Handy–Bessis bounds for the well 0.25x⁶ − 0.5x⁴ + x²

A particle on the whole line has H = ½p² + V, with V = 0.25x⁶ − 0.5x⁴ + x² and ħ = m = 1. Bound the lowest level, E₀.

Bounds, including derived ones, are rounded outwards (lower ones down, upper ones up). Widths come from the printed numbers.

The lowest state has no node, so μₜ = ∫xᵗψ dx are the moments of a positive measure. For a test function h, (H − E)h = R with
  R = −0.5h″ + (0.25x⁶ − 0.5x⁴ + x² − E)h.
At E = E₀, ∫Rψ dx = 0. Taking h = xᵗ for even t gives
  0.25μₜ₊₆ − 0.5μₜ₊₄ + μₜ₊₂ − Eμₜ − 0.5t(t − 1)μₜ₋₂ = 0
With μ₀ = 1, in terms of E, μ₂ and μ₄,
  μ₆ = 4E − 4μ₂ + 2μ₄
  μ₈ = 4 + 8E − 8μ₂ + 4Eμ₂
  μ₁₀ = 8 + 24μ₂ + 8Eμ₂ − 8μ₄ + 4Eμ₄
  μ₁₂ = −32E + 16E² + 80μ₂ − 16Eμ₂ + 44μ₄ + 16Eμ₄
  μ₁₄ = −32 + 400E + 64E² − 384μ₂ − 96Eμ₂ + 16E²μ₂ + 344μ₄ + 16Eμ₄

Their Hankel matrix must be positive. For instance,
  μ₂μ₆ − μ₄² = 4Eμ₂ − 4μ₂² + 2μ₂μ₄ − μ₄² ≥ 0
  μ₄μ₈ − μ₆² = −16E² + 32Eμ₂ + 4μ₄ − 8Eμ₄ − 16μ₂² + 8μ₂μ₄ + 4Eμ₂μ₄ − 4μ₄² ≥ 0
Where that fails, some h has R > 0, which the integral above forbids at E₀. At E = 0.4,
  h = x⁴ − 7x² + 16
  h″ = 12x² − 14
  R = 0.25x¹⁰ − 2.25x⁸ + 8.5x⁶ − 15.4x⁴ + 12.8x² + 0.6
R is positive, with minimum 0.60 at x = 0. As h > 0 too, the local energy E + R/h exceeds E, and E₀ > 0.4 (Barta).
At E = 0.8,
  h = x⁶ − 10x⁴ + 40x² − 56
  h″ = 30x⁴ − 120x² + 80
  R = 0.25x¹² − 3x¹⁰ + 16x⁸ − 44.8x⁶ + 61x⁴ − 28x² + 4.8
R is positive, with minimum 0.77 at x ≈ ±0.579. Here h changes sign at x ≈ ±1.69. Kept only where h < 0, so that hR < 0, the test function is a trial state of energy below E, so E₀ < 0.8.
The table has the best bounds found as more moments are used, each with an exactly checked h. Diagonalization guides the search for E. The interval's width is relative to the first excitation energy, E₁ − E₀ ≈ 1.45.

moments up to | largest parity block | E₀ | width | seconds
x⁶ | 2 | ≥ −0.01 | — | 0.03
x⁸ | 3 | ≥ −0.01 | — | 0.03
x¹⁰ | 3 | ≥ 0.49 | — | 0.03
x¹² | 4 | [0.49, 0.76] | 0.19 | 0.04
x¹⁴ | 4 | [0.622, 0.76] | 0.095 | 0.04
x¹⁶ | 5 | [0.622, 0.693] | 0.049 | 0.05
x²⁰ | 6 | [0.661, 0.6701] | 0.0063 | 0.06
x²⁴ | 7 | [0.66846, 0.66887] | 2.8×10⁻⁴ | 0.07
x²⁸ | 8 | [0.66855, 0.668736] | 1.3×10⁻⁴ | 0.07
x³² | 9 | [0.668679, 0.6686885] | 6.6×10⁻⁶ | 0.1
x⁴⁰ | 11 | [0.66868658, 0.66868696] | 2.6×10⁻⁷ | 0.1

Any positive factor may multiply both the measure and the test function, which changes the recursion. With moments up to x¹⁴, and factors scaled to the diagonalized state's size:

factor | E₀ | width
exp(−0.3x²) | [0.648, 0.712] | 0.044
exp(−0.7x²) | [0.6637, 0.687] | 0.016
exp(−2x²) | [0.661, 0.74] | 0.054
exp(−0.16x⁴) | [0.634, 0.78] | 0.10
exp(−0.4x⁴) | ≤ 0.694 | —
exp(−x⁴) | ≤ 0.79 | —

With the factor exp(−0.7x²),
  R = −0.5h″ + 1.4xh′ + (0.25x⁶ − 0.5x⁴ + 0.02x² + 0.7 − E)h
  0.25μₜ₊₆ − 0.5μₜ₊₄ + 0.02μₜ₊₂ + [0.7(2t + 1) − E]μₜ − 0.5t(t − 1)μₜ₋₂ = 0
At E = 0.662,
  h = x⁸ − 8x⁶ + 6x⁴ + 9x² + 246
  h′ = 8x⁷ − 48x⁵ + 24x³ + 18x
  h″ = 56x⁶ − 240x⁴ + 72x² + 18
  R = 0.25x¹⁴ − 2.5x¹² + 5.52x¹⁰ + 10.328x⁸ − 38.384x⁶ + 31.008x⁴ − 5.538x² + 0.348
R is positive, with minimum 0.064 at x ≈ ±0.334. Also h > 0, so E₀ > 0.662.
At E = 0.69,
  h = x⁶ − x² − 45
  h′ = 6x⁵ − 2x
  h″ = 30x⁴ − 2
  R = 0.25x¹² − 0.5x¹⁰ − 0.23x⁸ − 2.34x⁶ + 7.48x⁴ − 3.71x² + 0.55
R is positive, with minimum 0.044 at x ≈ ±0.538. Here h changes sign at x ≈ ±1.91, so E₀ < 0.69.

moments up to | E₀ with this factor | width | seconds
x⁶ | ≥ 0.42 | — | 0.02
x⁸ | [0.61, 0.90] | 0.20 | 0.03
x¹⁰ | [0.61, 0.73] | 0.083 | 0.03
x¹² | [0.61, 0.687] | 0.053 | 0.04
x¹⁴ | [0.6637, 0.687] | 0.016 | 0.04
x¹⁶ | [0.6665, 0.675] | 0.0059 | 0.04
x²⁰ | [0.6678, 0.66909] | 8.9×10⁻⁴ | 0.05
x²⁴ | [0.66863, 0.66877] | 9.7×10⁻⁵ | 0.07
x²⁸ | [0.668680, 0.668695] | 1.0×10⁻⁵ | 0.07
x³² | [0.6686851, 0.66868736] | 1.6×10⁻⁶ | 0.08
x⁴⁰ | [0.66868685, 0.66868691] | 4.1×10⁻⁸ | 0.1

Perturbation theory about the oscillator 0.98x², whose lowest state is exp(−0.7x²), multiplies that state by 1 + h₁ + h₂ + …, with
  h₁ = (2199x² + 1575x⁴ − 4900x⁶)/164640
  h₂ = (27942663510x² + 13051192707x⁴ + 4882435950x⁶ + 1371425475x⁸ + 324135000x¹⁰ + 168070000x¹²)/379488614400
Its partial sums, of the terms as rounded, compare with the best bounds on E₀ as follows.

order | energy term | sum | (sum − nearer bound)/(E₁ − E₀)
0 and 1 | 37683/54880 ≈ 0.6866 | 0.6866 | 0.012
2 | ≈ −0.0736 | 0.6130 | −0.038
3 | ≈ 0.4265 | 1.0395 | 0.26
4 | ≈ −4.6733 | −3.6338 | −3.0
5 | ≈ 82.6513 | 79.0175 | 54

Let E* be the lowest level for odd states. With test functions x exp(−0.7x²) h,
  R = −0.5h″ + (1.4x − x⁻¹)h′ + (0.25x⁶ − 0.5x⁴ + 0.02x² + 2.1 − E)h
  0.25μₜ₊₆ − 0.5μₜ₊₄ + 0.02μₜ₊₂ + [0.7(2t + 3) − E]μₜ − 0.5t(t + 1)μₜ₋₂ = 0
  μ₆ = −8.4 + 4E − 0.08μ₂ + 2μ₄
  μ₈ = −4.8 + 8E − 19.76μ₂ + 4Eμ₂ + 3.92μ₄
  μ₁₀ = (−5580 + 9800E + 304μ₂ + 5000Eμ₂ − 14450μ₄ + 2500Eμ₄)/625
At E = 2.1,
  h = x⁸ − 6.3x⁶ + 2x⁴ − x² + 200
  h′ = 8x⁷ − 37.8x⁵ + 8x³ − 2x
  h″ = 56x⁶ − 189x⁴ + 24x² − 2
  R = 0.25x¹⁴ − 2.075x¹² + 3.67x¹⁰ + 9.824x⁸ − 38.38x⁶ + 43.48x⁴ − 18.8x² + 3
R is positive, with minimum 0.26 at x ≈ ±0.614. Also h > 0, so E* > 2.1.
At E = 2.14,
  h = x¹⁰ − 17x⁸ + 80x⁶ − 20x⁴ + 20x² − 2100
  h′ = 10x⁹ − 136x⁷ + 480x⁵ − 80x³ + 40x
  h″ = 90x⁸ − 952x⁶ + 2400x⁴ − 240x² + 40
  R = 0.25x¹⁶ − 4.75x¹⁴ + 28.52x¹² − 31.38x¹⁰ − 228.12x⁸ + 745.4x⁶ − 740.8x⁴ + 213.2x² + 24
R is positive, with minimum 3.9 at x ≈ ±0.937. Here h changes sign at x ≈ ±2.24, so E* < 2.14.
Moments up to x⁴⁰ put E* in [2.11765231, 2.11765250], and E* − E₀ in [1.44896540, 1.44896565].